7 repelling beads joined by 8 springs into two beads bridged by strands of 1, 2 and 5 springs

Classical beads a to g move in three dimensions. Each of the springs ab, ac, ag, bc, bd, de, ef, fg has the energy r²/2, and each of the 21 pairs of beads adds 1/r², r being their distance. Springs can cross. Enclose the lowest energy E₀.

Bounds are rounded outwards (lower ones down, upper ones up), the best c down, and energies in other dimensions up. Gaps come from the printed bounds.

For any w > 0, 1/r² ≥ m(w) − wr²/2 with m = √(2w), and equality at w = 2/r⁴. Giving each pair a weight w leaves Σ m(w) plus a quadratic form in the positions, with the matrix Ω = L − L(w), where L is the springs' graph Laplacian and L(w) that of the weights. So Ω ⪰ 0 proves E₀ ≥ Σ m(w).

Equal weights. The degrees are 3, 3, 2, 2, 2, 2, 2, and det(λ − L) = λ(λ³ − 7λ² + 14λ − 7)(λ³ − 9λ² + 24λ − 17). Its lowest nonzero root, 0.753, must cover the eigenvalue 7w of L(w), so w = 0.1075 (rounded down) and E₀ ≥ 9.73.

Paths. There are 8, 8, 5 pairs at graph distances D = 1, 2, 3. Try w = c/D⁴. By Cauchy–Schwarz a pair's r² is at most D times the sum of r² along a shortest path, so it loads each spring there by c/D³, shared equally among such paths. The loads, divided by c, are
ag bd: 1 + 3/8 + (5/2)/27 = 1.4676
de fg: 1 + 2/8 + (5/2)/27 = 1.3426
ab ef: 1 + 2/8 + (3/2)/27 = 1.3056
ac bc: 1 + 1/8 + 1/27 = 1.162
Loads up to 1 keep Ω ⪰ 0, so c ≈ 0.6814. The unrounded c gives m ≈ 1.1674, 0.2918, 0.1297 and E₀ ≥ 12.32. Testing Ω directly allows c = 0.772, for 13.11.

Free weights. E is convex in the Gram matrix of the beads, so its minimum in 6 dimensions is easy to find, and its unrounded distances give the best w, here rounded down.
pairs | D | r | w | m
ab | 1 | 1.292 | 0.718 | 1.1983
ac bc | 1 | 1.235 | 0.859 | 1.3107
ag bd | 1 | 1.354 | 0.595 | 1.0909
de fg | 1 | 1.315 | 0.668 | 1.1559
ef | 1 | 1.309 | 0.68 | 1.1662
ad bg | 2 | 2.271 | 0.0751 | 0.3876
af be | 2 | 2.345 | 0.0661 | 0.3636
cd cg | 2 | 2.588 | 0.0445 | 0.2983
df eg | 2 | 2.258 | 0.0768 | 0.3919
ae bf | 3 | 2.682 | 0.0386 | 0.2778
ce cf | 3 | 3.460 | 0.0139 | 0.1667
dg | 3 | 2.575 | 0.0455 | 0.3017
Ω has the diagonal 0.648, 0.648, 0.165, 0.495, 0.457, 0.457, 0.495, and exact elimination finds only the positive pivots 0.648, 0.526, 0.06, 0.102, 0.003, 0.003. So E₀ ≥ 13.5530. Weights of 14 digits (<0.01 s) give 13.558678, and with the best of 150 descents in 3D,
13.558678 ≤ E₀ ≤ 13.558679.

Relative to the upper bound, the gap is 28% with equal weights, 9.1% with paths, 3.3% with the best c and under 0.0001% with free weights. The relaxed optimum spans 2 dimensions (numerically), with Σx² = 9.77, 5.01 along its principal axes. In a ground state the form ½ Σ Ω_ij x_i·x_j of the 14-digit weights can't exceed their gap, 1×10⁻⁶. Past its lowest 3, the eigenvalues of that Ω exceed 0.28, so the squared distances from a plane sum to at most 8×10⁻⁶. In 1D the best found is 19.118.